A rational local energy for a linear rotor in an axial field

(a) A linear rotor has H = L² + V with V = cos θ + cos²θ, in units of its rotational constant. E₀ is its lowest energy. Bound E₀ by Barta's inequality, with a polynomial factor in the positive function, and by a trial state.
(b) As in (a), with V = cos θ + 4 cos²θ.
(c) As in (a), with V = cos θ + 6 cos²θ.

Bounds are rounded outwards (lower ones down, upper ones up). Gaps and percentages come from the rounded numbers as printed.

(a) The ground state has no node, so work among functions of θ alone. Here ∇²ψ = ψ″ + ψ′ cot θ, with weight sin θ. With c = cos θ ∈ [−1, 1], V = c² + c.

If ψ > 0 and U = Hψ/ψ, the energy of any gψ is ∫ψ²(g′² + Ug²) with the same weight, so E₀ ≥ inf U.

Take ψ = 1 − c/2. Then
  ψ′ = (1/2) sin θ
  ∇²ψ = c
  U = (c²/2 − c³/2)/(1 − c/2)
  (2 − c)U = c² − c³ = c²(1 − c) ≥ 0
so E₀ ≥ 0.

Take ψ = 1 − c/3 − c²/12. Then
  ψ′ = (c/6 + 1/3) sin θ
  ∇²ψ = c²/2 + 2c/3 − 1/6
  U = (−c⁴/12 − 5c³/12 + c²/6 + c/3 + 1/6)/(1 − c/3 − c²/12)
  (2 − c)(c + 6)(U − 3/52) = −c⁴ − 5c³ + 107c²/52 + 55c/13 + 17/13 = (c + 1/2)²[(1 − c)(c + 5) + 3/13] + 14c²/13 ≥ 0
so E₀ ≥ 3/52 > 0.0576.

Upper bound, from the last function. Averaging over the normalized measure, ⟨cⁿ⁺²⟩/⟨cⁿ⟩ = (n + 1)/(n + 3) and odd moments vanish, so ⟨c²⟩ = 1/3, ⟨c⁴⟩ = 1/5 and ⟨c⁶⟩ = 1/7. Then
  norm = ⟨c⁴/144 + c³/18 − c²/18 − 2c/3 + 1⟩ = 1/720 − 1/54 + 1 = 2123/2160
  kinetic = ⟨−c⁴/36 − c³/9 − c²/12 + c/9 + 1/9⟩ = −1/180 − 1/36 + 1/9 = 7/90
  potential = ⟨c⁶/144 + c⁵/16 − 13c³/18 + c²/3 + c⟩ = 1/1008 + 1/9 = 113/1008
and E₀ ≤ (7/90 + 113/1008)/(2123/2160) = 261/1351 < 0.1932.

So 0.0576 ≤ E₀ ≤ 0.1932, a gap of 31% of the zero-point energy (0.440). Numerically (uncertified) E₀ ≈ 0.18968. On the same scale the lower bounds 0.0000 and 0.0576 miss it by 43% and 30%, and the upper by 0.80%.

(b) With c = cos θ ∈ [−1, 1], V = 4c² + c.

Take ψ = 1 − c/2. Then
  ψ′ = (1/2) sin θ
  ∇²ψ = c
  U = (7c²/2 − 2c³)/(1 − c/2)
  (2 − c)U = 7c² − 4c³ = c²(7 − 4c) ≥ 0
so E₀ ≥ 0.

Take ψ = 1 − 3c/20 − 2c²/5. Then
  ψ′ = (4c/5 + 3/20) sin θ
  ∇²ψ = 12c²/5 + 3c/10 − 4/5
  U = (−8c⁴/5 − c³ + 29c²/20 + 7c/10 + 4/5)/(1 − 3c/20 − 2c²/5)
  (−8c² − 3c + 20)(U − 2/3) = −32c⁴ − 20c³ + 103c²/3 + 16c + 8/3 = (c + 1/4)²[(1 − c)(32c + 36) + 119/576] + (1225/576)(c − 61/140)² ≥ 0
so E₀ ≥ 2/3 > 0.666.

Upper bound, from the last function. Averaging over the normalized measure, ⟨cⁿ⁺²⟩/⟨cⁿ⟩ = (n + 1)/(n + 3) and odd moments vanish, so ⟨c²⟩ = 1/3, ⟨c⁴⟩ = 1/5 and ⟨c⁶⟩ = 1/7. Then
  norm = ⟨4c⁴/25 + 3c³/25 − 311c²/400 − 3c/10 + 1⟩ = 4/125 − 311/1200 + 1 = 4637/6000
  kinetic = ⟨−16c⁴/25 − 6c³/25 + 247c²/400 + 6c/25 + 9/400⟩ = −16/125 + 247/1200 + 9/400 = 301/3000
  potential = ⟨16c⁶/25 + 16c⁵/25 − 299c⁴/100 − 791c³/400 + 37c²/10 + c⟩ = 16/175 − 299/500 + 37/30 = 7631/10500
and E₀ ≤ (301/3000 + 7631/10500)/(4637/6000) = 34738/32459 < 1.071.

So 0.666 ≤ E₀ ≤ 1.071, a gap of 36% of the zero-point energy (1.12). Numerically (uncertified) E₀ ≈ 1.0533. On the same scale the lower bounds 0.000 and 0.666 miss it by 94% and 35%, and the upper by 1.6%.

(c) With c = cos θ ∈ [−1, 1], V = 6c² + c.

Take ψ = 1 − c/2. Then
  ψ′ = (1/2) sin θ
  ∇²ψ = c
  U = (11c²/2 − 3c³)/(1 − c/2)
  (2 − c)U = 11c² − 6c³ = c²(11 − 6c) ≥ 0
so E₀ ≥ 0.

Take ψ = 1 − c/10 − c²/2. Then
  ψ′ = (c + 1/10) sin θ
  ∇²ψ = 3c² + c/5 − 1
  U = (−3c⁴ − 11c³/10 + 29c²/10 + 4c/5 + 1)/(1 − c/10 − c²/2)
  (−5c² − c + 10)(U − 15/16) = −30c⁴ − 11c³ + 539c²/16 + 143c/16 + 5/8 = (c + 1/8)²[(1 − c)(30c + 67/2) + 439/352] + (25/88)(c + 43/80)² ≥ 0
so E₀ ≥ 15/16 > 0.937.

Upper bound, from the last function. Averaging over the normalized measure, ⟨cⁿ⁺²⟩/⟨cⁿ⟩ = (n + 1)/(n + 3) and odd moments vanish, so ⟨c²⟩ = 1/3, ⟨c⁴⟩ = 1/5 and ⟨c⁶⟩ = 1/7. Then
  norm = ⟨c⁴/4 + c³/10 − 99c²/100 − c/5 + 1⟩ = 1/20 − 33/100 + 1 = 18/25
  kinetic = ⟨−c⁴ − c³/5 + 99c²/100 + c/5 + 1/100⟩ = −1/5 + 33/100 + 1/100 = 7/50
  potential = ⟨3c⁶/2 + 17c⁵/20 − 146c⁴/25 − 219c³/100 + 29c²/5 + c⟩ = 3/14 − 146/125 + 29/15 = 5143/5250
and E₀ ≤ (7/50 + 5143/5250)/(18/25) = 2939/1890 < 1.556.

So 0.937 ≤ E₀ ≤ 1.556, a gap of 40% of the zero-point energy (1.56). Numerically (uncertified) E₀ ≈ 1.5169. On the same scale the lower bounds 0.000 and 0.937 miss it by 97% and 37%, and the upper by 2.5%.